The bottom of a frustrated band on an infinite decorated chain of four sites per cell

The operator cᵢ† puts a particle on site i. H is the sum of h over all shifts of the site numbers by multiples of 4. Enclose the lowest one-particle energy E₀ for
  (a) h = (c₁†c₂ + c₁†c₆ − c₂†c₃ − c₂†c₄ + c₂†c₅ + c₂†c₇ + c₃†c₆ + c₃†c₈ + h.c.) + c₁†c₁ + 2c₂†c₂
  (b) h = (c₁†c₂ + 2c₁†c₆ + c₂†c₃ + c₂†c₄ + c₂†c₅ + 2c₂†c₇ + 2c₃†c₆ + c₃†c₈ + h.c.) − c₁†c₁ − c₂†c₂ − c₃†c₃ + 2c₄†c₄
  (c) h = (2c₁†c₂ − c₁†c₆ − c₂†c₃ + c₂†c₄ + c₂†c₅ + c₂†c₇ + 2c₃†c₆ − c₃†c₈ + h.c.) + c₁†c₁ + 2c₃†c₃
  (d) h = (c₁†c₂ − c₁†c₆ − c₂†c₃ − c₂†c₄ − 2c₂†c₅ − c₂†c₇ + c₃†c₆ + c₃†c₈ + h.c.) − c₁†c₁ − c₂†c₂ − c₃†c₃ + 2c₄†c₄

Bounds are rounded outwards (lower ones down, upper ones up). Percentages come from the rounded numbers as printed.

(a) For amplitudes that gain a phase z = exp(ik) per cell, H becomes
  [1, 1 + z + z⁻¹, 0, 0]
  [1 + z⁻¹ + z, 2, −1 + z + z⁻¹, −1]
  [0, −1 + z⁻¹ + z, 0, z]
  [0, −1, z⁻¹, 0]
Making every hopping negative can only lower E₀, as replacing ψ by |ψ| shows. The least ratio Hψ/ψ of any positive ψ is then a lower bound (Barta). With all hoppings negative and z = 1, (6, 9, 9, 5) goes to (−21, −32, −32, −18), so E₀ ≥ −18/5 = −3.6.

With the true signs, and x = cos k in [−1, 1], the leading minors of H + 3 are
  4
  −4x² − 4x + 19 ≥ 11, least at x = 1
  −28x² + 4x + 53 ≥ 21, least at x = −1
  −96x² + 24x + 128 ≥ 8, least at x = −1
The last is never negative and the others are positive, so by Sylvester's criterion E₀ ≥ −3. But det(H + 2.9) = −90.48x² + 23.4x + 111.5751 is −2.3049 at x = −1, so a level lies below −2.9.

Hence −3 ≤ E₀ ≤ −2.9, a gap of 2.7% of the upper bound's depth below the spectrum's mean (at 3/4). Numerically (uncertified) E₀ ≈ −2.9236, so the lower bound has 76% of the slack.

(b) Now H(z) is
  [−1, 1 + 2z + z⁻¹, 0, 0]
  [1 + 2z⁻¹ + z, −1, 1 + 2z + 2z⁻¹, 1]
  [0, 1 + 2z⁻¹ + 2z, −1, z]
  [0, 1, z⁻¹, 2]
With all hoppings negative and z = 1, (3, 5, 4, 1) goes to (−23, −38, −30, −7), so E₀ ≥ −23/3 ≥ −7.67.

With the true signs, the leading minors of H + 7.5 are
  6.5
  −8x² − 6x + 40.25 ≥ 26.25, least at x = 1
  −156x² − 91x + 255.125 ≥ 8.125, least at x = 1
  −1422x² − 845.5x + 2341.1875 ≥ 73.6875, least at x = 1
So E₀ ≥ −7.5. But det(H + 7.4) = −1384.64x² − 823.44x + 2203.7536 is −4.3264 at x = 1, so a level lies below −7.4.

Hence −7.5 ≤ E₀ ≤ −7.4, a gap of 1.4% of the upper bound's depth below the spectrum's mean (at −1/4). Numerically E₀ ≈ −7.4057, so the lower bound has 94% of the slack.

(c) Now H(z) is
  [1, 2 − z + z⁻¹, 0, 0]
  [2 − z⁻¹ + z, 0, −1 + z + 2z⁻¹, 1]
  [0, −1 + z⁻¹ + 2z, 2, −z]
  [0, 1, −z⁻¹, 0]
With all hoppings negative and z = 1, (5, 8, 5, 3) goes to (−27, −43, −25, −13), so E₀ ≥ −27/5 = −5.4.

With the true signs, the leading minors of H + 4.2 are
  5.2
  4x² + 13.84 ≥ 13.84, least at x = 0
  −16.8x² + 31.2x + 75.408 ≥ 27.408, least at x = −1
  −95.36x² + 141.44x + 260.2336 ≥ 23.4336, least at x = −1
So E₀ ≥ −4.2. But det(H + 4.1) = −91.64x² + 135.66x + 226.8391 is −0.4609 at x = −1, so a level lies below −4.1.

Hence −4.2 ≤ E₀ ≤ −4.1, a gap of 2.1% of the upper bound's depth below the spectrum's mean (at 3/4). Numerically E₀ ≈ −4.1020, so the lower bound has 98% of the slack.

(d) Now H(z) is
  [−1, 1 − z − 2z⁻¹, 0, 0]
  [1 − z⁻¹ − 2z, −1, −1 − z + z⁻¹, −1]
  [0, −1 − z⁻¹ + z, −1, z]
  [0, −1, z⁻¹, 2]
With all hoppings negative and z = 1, (4, 5, 3, 1) goes to (−24, −31, −19, −6), so E₀ ≥ −19/3 ≥ −6.34.

With the true signs, the leading minors of H + 5.3 are
  4.3
  −8x² + 6x + 16.49 ≥ 2.49, least at x = −1
  −17.2x² + 25.8x + 49.407 ≥ 6.407, least at x = −1
  −100.36x² + 190.94x + 308.4911 ≥ 17.1911, least at x = −1
So E₀ ≥ −5.3. But det(H + 5.2) = −96.16x² + 183.84x + 271.6736 is −8.3264 at x = −1, so a level lies below −5.2.

Hence −5.3 ≤ E₀ ≤ −5.2, a gap of 2.0% of the upper bound's depth below the spectrum's mean (at −1/4). Numerically E₀ ≈ −5.2337, so the lower bound has 66% of the slack.